Enclosing the natural occupation numbers of 2-azetidinone

2-Azetidinone, C₃H₅NO, has the SMILES O=C1CCN1, whose order numbers its heavy atoms. The conformer taken has these (x, y, z) in Å and their images under x → −x: O1 (0, 0.09, −2.36), C2 (0, 0, −1.16), C3 (0, 0.98, 0.04), C4 (0, −0.29, 0.94), N5 (0, −1.08, −0.30), H on C3 (0.89, 1.61, 0.10), H on C4 (−0.90, −0.42, 1.56), H on N5 (0, −2.07, −0.47). Ĥ is the Coulomb Hamiltonian of 8 electrons (30 more are frozen) in 8 orbitals: 3a″² 14a′² 15a′² 4a″² of Hartree–Fock (RHF) in cc-pVDZ, and the span of their 4 most occupied MP2 natural virtuals. Its rounded integrals define a finite-basis problem, not the continuum one. Energies are in mEh, with totals counted from E(RHF) = −245.830 Eh. The Fock levels are 3a″ −527 (30% on O1), 14a′ −519, 15a′ −412 (64% on O1), 4a″ −393 (58% on N5), 5a″ 388 (58% on C2), 16a′ 574 (49% on C3), 17a′ 789 and 6a″ 947. Percentages are uncertified weights of orbitals on atoms and, below, of vectors in excitations i → a of the RHF determinant (only the largest are listed).

ψ is the lowest of 900 ¹A′ states (in Cs), and n₁ ≥ … ≥ n₈ are the eigenvalues of its spin-summed one-electron density matrix. Given sharp floors L under its energy and β under the next level, bound them from the energies E and occupations of trial states φ: the normalized Møller–Plesset wavefunctions through a given order. Bounds are rounded outwards. Widths are taken from the printed bounds; other table entries, intermediate steps and diagnostics use unrounded values.

As an exception, sums of occupations come from their rounded bounds. The margin (±) from Weyl's inequality is rounded up.

The second ¹A′ level (85% 4a″ → 5a″), rounded down, is β = 466. A verified Cholesky factorization of Ĥ − β plus a rank-one term proves that only ψ lies below it (this step needs the whole matrix, and is not timed below). A converged Temple bound gives L ≈ −53.296. By Eckart, the angle between φ and ψ has sin²θ ≤ (E − L)/(β − L). Half of any orbital's occupation is a probability, sin²α, and no measurement separates two states by more than their angle, so α moves by at most θ. By min–max this holds for each n_k.

Order 1 lies 3.6584 above L, so θ ≤ arcsin √(3.6584/519.296) ≈ 0.08404. Its n₅ = 0.0200 has α = 0.1001, so ψ's lies between 2 sin²(0.1001 − θ) and 2 sin²(0.1001 + θ), in [0.0005, 0.0671]. Its n₄ = 1.9815 has α = 1.4744, so ψ's lies between 2 sin²(1.4744 − θ) and 2 sin²(1.4744 + θ), in [1.935, 2]. Weyl's inequality with the trace distance gives only n₅ = 0.0200 ± 0.168, which does not even prove it positive. The last column divides by the uncertified true n₅ = 0.0328.
φ | dimension | ms to find φ | E − L | θ ≤ | true θ (uncertified) | n₄ of φ | of ψ | n₅ of φ | of ψ | width/n₅
RHF | 1 | <0.1 | 53.3 | 0.327 | 0.18 | 2 | [1.794, 2] | 0 | [0, 0.206] | 6.3
order 1 | 81 | 0.8 | 3.66 | 0.0841 | 0.051 | 1.9815 | [1.935, 2] | 0.0200 | [0.0005, 0.0671] | 2.0
order 2 | 611 | 1 | 0.441 | 0.0292 | 0.018 | 1.9740 | [1.959, 1.986] | 0.0283 | [0.016, 0.044] | 0.85
order 3 | 891 | 2 | 0.0591 | 0.0107 | 0.0069 | 1.9715 | [1.966, 1.977] | 0.0312 | [0.026, 0.037] | 0.34
order 4 | 900 | 3 | 0.00845 | 0.00404 | 0.0027 | 1.9706 | [1.9686, 1.9726] | 0.0322 | [0.0301, 0.0343] | 0.13
order 6 | 900 | 4 | 0.000199 | 0.000620 | 0.00042 | 1.9701 | [1.96981, 1.97042] | 0.0327 | [0.03239, 0.03303] | 0.020

With order 6's θ ≤ 0.000620:
occupation | φ's natural orbital | in φ | α | in ψ
n₁ | 83% 3a″ | 1.99081 | 1.50295 | [1.99063, 1.99098]
n₂ | 89% 14a′ | 1.98906 | 1.49677 | [1.98887, 1.98925]
n₃ | 89% 15a′ | 1.98352 | 1.47990 | [1.98329, 1.98375]
n₄ | 83% 4a″ | 1.97012 | 1.44826 | [1.96981, 1.97042]
n₅ | 100% 5a″ | 0.03271 | 0.12824 | [0.03239, 0.03303]
n₆ | 78% 17a′ | 0.01540 | 0.08785 | [0.01518, 0.01562]
n₇ | 78% 16a′ | 0.01180 | 0.07687 | [0.01160, 0.01199]
n₈ | 100% 6a″ | 0.00659 | 0.05743 | [0.00644, 0.00674]

The weak occupations, from n₅ on, add up to [0.0656, 0.0674], while 8 less the others gives [0.0656, 0.0674]. Between 0.02 and 1.98, a common rule for choosing active orbitals, lie n₄ to n₅, and provably no others. Lowering L by 0.1 would widen n₅ to [0.026, 0.041], by 1 to [0.014, 0.059] and by 10 to [0, 0.139].

Varying O1–C2 (moving its two sides rigidly), with new orbitals, order 6 gives:
O1–C2 | E − L | β − L | θ ≤ | n₄ of φ | of ψ | n₅ of φ | of ψ
1.20 Å | 0.000199 | 519 | 0.000620 | 1.9701 (4a″) | [1.96981, 1.97042] | 0.0327 (5a″) | [0.03239, 0.03303]
1.40 Å | 0.00137 | 401 | 0.00185 | 1.9500 (4a″) | [1.9488, 1.9512] | 0.0552 (5a″) | [0.0539, 0.0564]
1.60 Å | 0.0463 | 288 | 0.0127 | 1.9463 (4a″) | [1.937, 1.955] | 0.0606 (5a″) | [0.052, 0.070]
1.90 Å | 0.294 | 183 | 0.0401 | 1.9398 (14a′) | [1.909, 1.965] | 0.0687 (16a′) | [0.042, 0.101]